Enclosing the natural occupation numbers of dinitrogen tetroxide

Dinitrogen tetroxide, N₂O₄, has the SMILES [O-][N+](=O)[N+](=O)[O-], whose order numbers its heavy atoms. It is held planar, with these (y, z) in Å and their images under y → −y and z → −z: O1 (1.10, −1.35), N2 (0, −0.89). Ĥ is the Coulomb Hamiltonian of 12 electrons (34 more are frozen) in 10 orbitals: 5b₁u² 4b₂u² 4b₃g² 1b₁g² 1au² 6ag² of Hartree–Fock (RHF) in cc-pVDZ, and the span of their 4 most occupied MP2 natural virtuals. Its rounded integrals define a finite-basis problem, not the continuum one. Energies are in mEh, with totals counted from E(RHF) = −408.062 Eh. The Fock levels are 5b₁u −705, 4b₂u −594, 4b₃g −541, 1b₁g −530, 1au −519, 6ag −466, 2b₃u 134, 6b₁u 212, 2b₂g 220 and 7ag 810. Percentages are uncertified weights of vectors in excitations i → a of the RHF determinant (only the largest are listed).

ψ is the lowest of 1820 ¹Ag states (in D₂h), and n₁ ≥ … ≥ n₁₀ are the eigenvalues of its spin-summed one-electron density matrix. Given sharp floors L under its energy and β under the next level, bound them from the energies E and occupations of trial states φ: the normalized Møller–Plesset wavefunctions through a given order. Bounds are rounded outwards. Widths are taken from the printed bounds; other table entries, intermediate steps and diagnostics use unrounded values.

As an exception, sums of occupations come from their rounded bounds. The margin (±) from Weyl's inequality is rounded up.

The second ¹Ag level (62% 6ag² → 2b₃u²), rounded down, is β = 336. A verified Cholesky factorization of Ĥ − β plus a rank-one term proves that only ψ lies below it (this step needs the whole matrix, and is not timed below). A converged Temple bound gives L ≈ −131.7392. By Eckart, the angle between φ and ψ has sin²θ ≤ (E − L)/(β − L). Half of any orbital's occupation is a probability, sin²α, and no measurement separates two states by more than their angle, so α moves by at most θ. By min–max this holds for each n_k.

Order 2 lies 1.8021 above L, so θ ≤ arcsin √(1.8021/467.739) ≈ 0.06212. Its n₇ = 0.0674 has α = 0.1846, so ψ's lies between 2 sin²(0.1846 − θ) and 2 sin²(0.1846 + θ), in [0.029, 0.120]. Its n₆ = 1.9389 has α = 1.3951, so ψ's lies between 2 sin²(1.3951 − θ) and 2 sin²(1.3951 + θ), in [1.889, 1.975]. Weyl's inequality with the trace distance gives only n₇ = 0.0674 ± 0.125, which does not even prove it positive. The last column divides by the uncertified true n₇ = 0.0787.
φ | dimension | ms to find φ | E − L | θ ≤ | true θ (uncertified) | n₆ of φ | of ψ | n₇ of φ | of ψ | width/n₇
RHF | 1 | <0.1 | 132 | 0.560 | 0.33 | 2 | [1.436, 2] | 0 | [0, 0.564] | 7.2
order 1 | 55 | 4 | 16.2 | 0.188 | 0.12 | 1.9589 | [1.788, 2] | 0.0453 | [0, 0.221] | 2.8
order 2 | 739 | 7 | 1.80 | 0.0622 | 0.038 | 1.9389 | [1.889, 1.975] | 0.0674 | [0.029, 0.120] | 1.2
order 3 | 1697 | 11 | 0.242 | 0.0228 | 0.013 | 1.9309 | [1.913, 1.947] | 0.0764 | [0.059, 0.095] | 0.46
order 4 | 1820 | 14 | 0.0337 | 0.00849 | 0.0050 | 1.9290 | [1.922, 1.936] | 0.0785 | [0.072, 0.086] | 0.18
order 6 | 1820 | 22 | 0.000637 | 0.00117 | 0.00075 | 1.9289 | [1.9279, 1.9298] | 0.0787 | [0.0778, 0.0797] | 0.024

With order 6's θ ≤ 0.00117:
occupation | φ's natural orbital | in φ | α | in ψ
n₁ | 100% 5b₁u | 1.9927 | 1.5102 | [1.99238, 1.99295]
n₂ | 100% 4b₂u | 1.9821 | 1.4759 | [1.98160, 1.98249]
n₃ | 100% 4b₃g | 1.9759 | 1.4609 | [1.9754, 1.9765]
n₄ | 100% 6ag | 1.9756 | 1.4602 | [1.9751, 1.9762]
n₅ | 100% 1b₁g | 1.9309 | 1.3838 | [1.9299, 1.9318]
n₆ | 100% 1au | 1.9289 | 1.3811 | [1.9279, 1.9298]
n₇ | 100% 2b₃u | 0.0787 | 0.1997 | [0.0778, 0.0797]
n₈ | 100% 2b₂g | 0.0626 | 0.1778 | [0.0617, 0.0635]
n₉ | 100% 6b₁u | 0.0587 | 0.1722 | [0.0579, 0.0595]
n₁₀ | 100% 7ag | 0.0140 | 0.0837 | [0.01359, 0.01438]

The weak occupations, from n₇ on, add up to [0.2109, 0.2171], while 12 less the others gives [0.2102, 0.2178]. Between 0.02 and 1.98, a common rule for choosing active orbitals, lie n₃ to n₉, and provably no others. Lowering L by 0.1 would widen n₇ to [0.067, 0.091], by 1 to [0.046, 0.119] and by 10 to [0.005, 0.229].

Varying N2–N4 (moving its two sides rigidly), with new orbitals, order 6 gives:
N2–N4 | E − L | β − L | θ ≤ | n₆ of φ | of ψ | n₇ of φ | of ψ
1.60 Å | 0.000483 | 479 | 0.00101 | 1.9232 (1au) | [1.9224, 1.9241] | 0.0879 (2b₃u) | [0.0870, 0.0888]
1.78 Å | 0.000637 | 468 | 0.00117 | 1.9289 (1au) | [1.9279, 1.9298] | 0.0787 (2b₃u) | [0.0778, 0.0797]
2.00 Å | 0.00209 | 442 | 0.00218 | 1.9170 (6ag) | [1.9152, 1.9188] | 0.1277 (6b₁u) | [0.1256, 0.1299]
2.10 Å | 0.00412 | 432 | 0.00310 | 1.8716 (6ag) | [1.8685, 1.8747] | 0.1762 (6b₁u) | [0.1727, 0.1798]

So n₇ is lower at 1.78 Å than at any other value shown.